A particle in a polyomino of 16 squares with two partitions

· · A B C
D E F G H
I J K L ·
M N O P ·

A to P are unit squares. Walls of zero thickness stand between J and N and between N and O. Bound the lowest eigenvalue λ of the continuum −∇² in the lettered region, with ψ = 0 on its walls. Is the five-point finite-difference eigenvalue a bound here?

Bounds are rounded outwards (lower ones down, upper ones up). Gaps and percentages come from the printed bounds.

Enlarging the region lowers λ, so the enclosing 5×4 box gives λ ≥ π²(1/25 + 1/16) ≥ 1.011. Rounding it into a disc of the same area 16 also lowers it (Faber–Krahn), so λ ≥ 2.4048²π/16 ≥ 1.135. Along a wall-to-wall chord of length ℓ, the kinetic energy is at least π²/ℓ² per unit probability. Summed over the axis-parallel chords through a point, 1/ℓ² is 1/25 + 1/16 = 41/400 in F and G; 1/16 + 1/16 = 1/8 in K and L; 1/25 + 1/9 = 34/225 in D; 1/16 + 1/9 = 25/144 in A, B and I; 1/25 + 1/4 = 29/100 in E and H; 1/16 + 1/4 = 5/16 in J, O and P; and no less in C, M and N. So λ ≥ 41π²/400 ≥ 1.011.

The inscribed 2×4 rectangle ABFGKLOP gives λ ≤ 5π²/16 ≤ 3.085. A better trial state mixes the normalized ground states of three rectangles, each extended by zero: u₁ on ABFGKLOP (2×4, level 3.085), u₂ on DEFGIJKL (4×2, level 3.085) and u₃ on ABCFGH (3×2, level 3.565). Where they overlap, (∫uᵢuⱼ, ∫∇uᵢ·∇uⱼ) is (0.509, 0.629) for u₁u₂; (0.486, 0.834) for u₁u₃; (0.140, −0.385) for u₂u₃. These are rounded to the safe side, and ψ = 8u₁ + 10u₂ + 7u₃ has ∫ψ² ≥ 368.472 and ∫|∇ψ|² ≤ 820.773, so λ ≤ 2.228.

Hersch's method gives each shared edge its own number p, and adds p∫ψ² over that edge to the energy on one side and −p∫ψ² on the other, which changes nothing in total. Each square then separates into intervals with these Robin coefficients at their ends (∞ at walls), and λ is at least the lowest square's level. The table gives each interval's two coefficients and its ground state, with rounded constants and coordinates measured within the square, and adds up the exact levels, each rounded down.

square | x ends: ground state | y ends: ground state | level ≥
A | (∞, −0.01): sin(1.56x) | (−1.21, ∞): sinh(0.811(1−y)) | 2.447 − 0.658 = 1.789
B | (0.01, 0.81): cos(0.803x − 0.012) | (−0.58, ∞): sin(1.08(1−y)) | 0.644 + 1.159 = 1.803
C | (−0.81, ∞): sin(0.741(1−x)) | (−0.54, ∞): sin(1.12(1−y)) | 0.548 + 1.259 = 1.807
D | (∞, −1.17): sinh(0.726x) | (−0.07, ∞): sin(1.52(1−y)) | −0.528 + 2.325 = 1.797
E | (1.17, −0.88): sinh(0.823x + 0.87) | (0, ∞): cos(πy/2) | −0.677 + 2.467 = 1.790
F | (0.88, 0.12): cos(0.904x − 0.77) | (0.1, 1.21): cos(0.987y − 0.10) | 0.817 + 0.974 = 1.791
G | (−0.12, 1.49): sin(0.896(1−x) + 0.54) | (0.5, 0.58): cos(0.994y − 0.47) | 0.803 + 0.988 = 1.791
H | (−1.49, ∞): sinh(1.27(1−x)) | (∞, 0.54): sin(1.85y) | −1.623 + 3.438 = 1.815
I | (∞, −0.82): sin(0.722x) | (2.1, 0.07): sin(1.14y + 0.50) | 0.520 + 1.291 = 1.811
J | (0.82, −0.82): exp(0.82x) | (∞, 0): sin(πy/2) | −0.673 + 2.467 = 1.794
K | (0.82, 0.29): cos(0.983x − 0.70) | (1.47, −0.1): sin(0.908y + 0.55) | 0.965 + 0.824 = 1.789
L | (−0.29, ∞): sin(1.36(1−x)) | (0.86, −0.5): sinh(0.250y + 0.30) | 1.851 − 0.063 = 1.788
M | (∞, 2.86): sin(2.44x) | (∞, −2.1): sinh(2.03y) | 5.934 − 4.116 = 1.818
N | (−2.86, ∞): sinh(2.84(1−x)) | (∞, ∞): sin(πy) | −8.069 + 9.869 = 1.800
O | (∞, 0.48): sin(1.83x) | (∞, −1.47): sinh(1.24y) | 3.340 − 1.550 = 1.790
P | (−0.48, ∞): sin(1.19(1−x)) | (∞, −0.86): sin(0.639y) | 1.407 + 0.408 = 1.815

Hence λ ≥ 1.788, set by L. Subdividing tightens this. Each row below uses the optimal p on its grid for the lower bound, and Rayleigh–Ritz with piecewise biquadratic functions for the upper one. Graded parts grow as 1:3:5:… from both ends.

parts per side | numbers p | functions | lower | upper | gap/upper | time
1 | 21 | 43 | 1.793 | 1.990 | 9.9% | 9 ms
2 equal | 106 | 213 | 1.867 | 1.969 | 5.2% | 20 ms
4 equal | 468 | 937 | 1.913 | 1.961 | 2.4% | 50 ms
8 equal | 1960 | 3921 | 1.936 | 1.958 | 1.1% | 0.4 s
8 graded | 1960 | 3921 | 1.944 | 1.956 | 0.61% | 0.2 s
16 graded | 8016 | 16033 | 1.9522 | 1.9554 | 0.16% | 0.7 s

The certificate's 1.788 closes 80% of the gap between Faber–Krahn's 1.135 and the upper bound 1.9554.

On a box, the five-point Laplacian always underestimates λ. On this region it gives, in floating point:

spacing | inner points | eigenvalue | verdict
1/2 | 43 | 2.0431 | too high
1/3 | 112 | 2.0148 | too high
1/4 | 213 | 1.9989 | too high
1/6 | 511 | 1.9827 | too high
1/8 | 937 | 1.9747 | too high
1/12 | 2173 | 1.9671 | too high
1/16 | 3921 | 1.9636 | too high
1/24 | 8953 | 1.9603 | too high

So it is not a lower bound here.